Lehmann's bounds on two ¹A₁g levels of H₇⁵⁺ (centred octahedron, R = 1.25 bohr)

Two electrons move in the continuum around fixed nuclei: H(2) and H(3) are the poles of a regular octahedron and H(4), H(5), H(6) and H(7) go round its equator, all at a distance R from H(1) at its centre, where R = 1.25. In atomic units Ĥ = h₁ + h₂ + 1/r₁₂, with h = −∇²/2 − 1/r_H(1) − 1/r_H(2) − 1/r_H(3) − 1/r_H(4) − 1/r_H(5) − 1/r_H(6) − 1/r_H(7). Energies omit the nuclear repulsion, 6·1/1.25 + 12·1/1.7678 + 3·1/2.5 ≈ 12.788. The point group is Oh, with H(1) at (0, 0, 0) and H(2) at (0, 1.25, 0) and the others placed by symmetry. In the sector ¹A₁g (totally symmetric), the levels are E₀ ≤ E₁ ≤ …, with each multiplet counted once. Enclose the lowest few together.

Energy bounds are rounded outwards (lower ones and ρ down, upper ones up), and certified gaps are rounded up. The height above E₀ and its percentage come from the printed bounds.

The states of h below −1.77 are counted by the eigenvalues above 1 of its Birman–Schwinger kernel. Expanding that in 980 Sturmians, with a bound on the rest, shows that eigenvalue number 14 is at most 0.946, so there are only 13: 2×a₁g + 2×t₁u + eg + t₂g. Gaussian orbitals |i⟩ approximate those, and a₁g + eg + t₂g more, marked °, allow for correlation. Bounds on their residuals prove h ≥ Σ eᵢ|i⟩⟨i| − 1.77(1 − P), where P projects on all 19. These are the main ones used below, with their radius about the centre of charge, their mean inverse distance from each kind of centre (which shows where they sit) and their e:

orbital | √⟨r²⟩ | ⟨1/r_H(1)⟩ | ⟨1/r_H(2)⟩ | e
1a₁g | 1.02 | 1.46 | 0.78 | −4.987
1t₁u | 1.46 | 0.83 | 0.72 | −3.581
2a₁g | 1.95 | 0.97 | 0.57 | −2.698
1eg | 1.78 | 0.65 | 0.68 | −2.671
2t₁u | 2.8 | 0.48 | 0.42 | −1.870
3a₁g° | 2.1 | 1.35 | 0.63 | −1.477

Without repulsion a configuration has its bare energy, the sum of its e. A state with an electron outside P is only known to lie above −4.987 − 1.77 = −6.757, a ceiling on every bound from these orbitals. Bazley's projection restores part of the repulsion: by Cauchy–Schwarz, 1/r₁₂ is at least the operator that is (Q r₁₂ Q)⁻¹ on a set Q of configurations and 0 elsewhere, so that replacement lowers every level.

Alone in Q, a configuration is lifted by 1/⟨r₁₂⟩, which is less than its true ⟨1/r₁₂⟩, while the others stay at their bare energies. The lowest few are:

sector | configuration | bare | ⟨r₁₂⟩ | bare + 1/⟨r₁₂⟩ | ⟨1/r₁₂⟩
¹A₁g | (1a₁g)² | −4.987 − 4.987 = −9.974 | 1.322 | −9.22 | 0.979
¹A₁g | 1a₁g 2a₁g | −4.987 − 2.698 = −7.685 | 1.968 | −7.18 | 0.769
¹A₁g | (1t₁u)² | −3.581 − 3.581 = −7.162 | 1.834 | −6.62 | 0.806
¹A₁g | 1a₁g 3a₁g° | −4.987 − 1.477 = −6.464 | 2.038 | −5.97 | 0.824
¹A₁g | 1t₁u 2t₁u | −3.581 − 1.870 = −5.451 | 2.860 | −5.10 | 0.528
¹A₁g | (2a₁g)² | −2.698 − 2.698 = −5.396 | 2.540 | −5.00 | 0.525
¹A₁g | (1eg)² | −2.671 − 2.671 = −5.342 | 2.280 | −4.90 | 0.637

That projection supplies a ρ ≤ Eₙ. Take the lowest n Ritz functions ψ of K correlated Gaussians, with upper bounds λ and residuals r = (Ĥ − λ)ψ. If their matrix of (Ĥ − x)(Ĥ − ρ) has k negative eigenvalues, then at least k levels lie between x and ρ, so Eₙ₋ₖ > x. That is Lehmann's bound. Even with half its kinetic energy, h is certified to stay above −5.9. So with T the electrons' kinetic energy and any s > 0, Ĥ + c ≥ (T + s)/2 for c = 11.8 + s/2. Dividing the product by Ĥ + c gives a weighted bound, in which (ρ + c)μ takes the place of ‖r‖² when x is near λ, for a certified μ ≥ 2⟨r|(T + s)⁻¹|r⟩. For comparison, "one by one" estimates the gap from applying that to single functions from the top down, each taking as its ρ the better of the result for the level above and Bazley's bound on it.

¹A₁g has 3·4/2 (a₁g⊗a₁g) + 2·3/2 (t₁u⊗t₁u) + 2·3/2 (eg⊗eg) + 2·3/2 (t₂g⊗t₂g) = 15 configurations. With Q made from the lowest orbitals:

orbitals | size of Q | E₀ ≥ | E₁ ≥ | E₂ ≥
1 | 1 | −9.218 | −7.685 | −7.162
4 | 2 | −9.185 | −7.685 | ceiling
5 | 4 | −9.152 | −7.122 | ceiling
7 | 5 | −9.150 | −7.121 | ceiling
13 | 8 | −9.142 | −7.111 | ceiling
14 | 11 | −9.126 | −7.059 | ceiling
19 | 15 | −9.122 | −7.058 | ceiling

Take n = 2, ρ = −6.757, s = 2 and c = 12.8. In brackets is each Ritz value's gap to its weighted lower bound, with both rounded outwards:

K | λ₀ | λ₁ | seconds
2 | −8.955 (1.409) | −6.892 (2.602) | 1
4 | −9.038 (0.226) | −6.943 (2.186) | 2.7
8 | −9.063 (0.070) | −6.989 (0.517) | 7.0
16 | −9.072 (0.013) | −6.996 (0.146) | 20
32 | −9.0739 (0.0018) | −6.998 (0.022) | 69

At K = 32, the certified gaps compare with the estimates from the matrix's diagonal alone:

level | ‖r‖²/(ρ − λ) | unweighted gap | μ(ρ + c)/(ρ − λ) | weighted gap | one by one
E₀ | 0.214/2.3169 ≈ 0.092 | 0.11 | 0.000644·6.043/2.3169 ≈ 0.0017 | 0.0018 | 0.0018
E₁ | 0.219/0.241 ≈ 0.91 | 0.90 | 0.000830·6.043/0.241 ≈ 0.021 | 0.022 | 0.021

level | leading configurations (uncertified) | best enclosure | height above E₀
E₀ | (1a₁g)² 97% | [−9.0757, −9.0739] | —
E₁ | 1a₁g 2a₁g 93% | [−7.020, −6.998] | [2.0539, 2.0777] (±0.58%)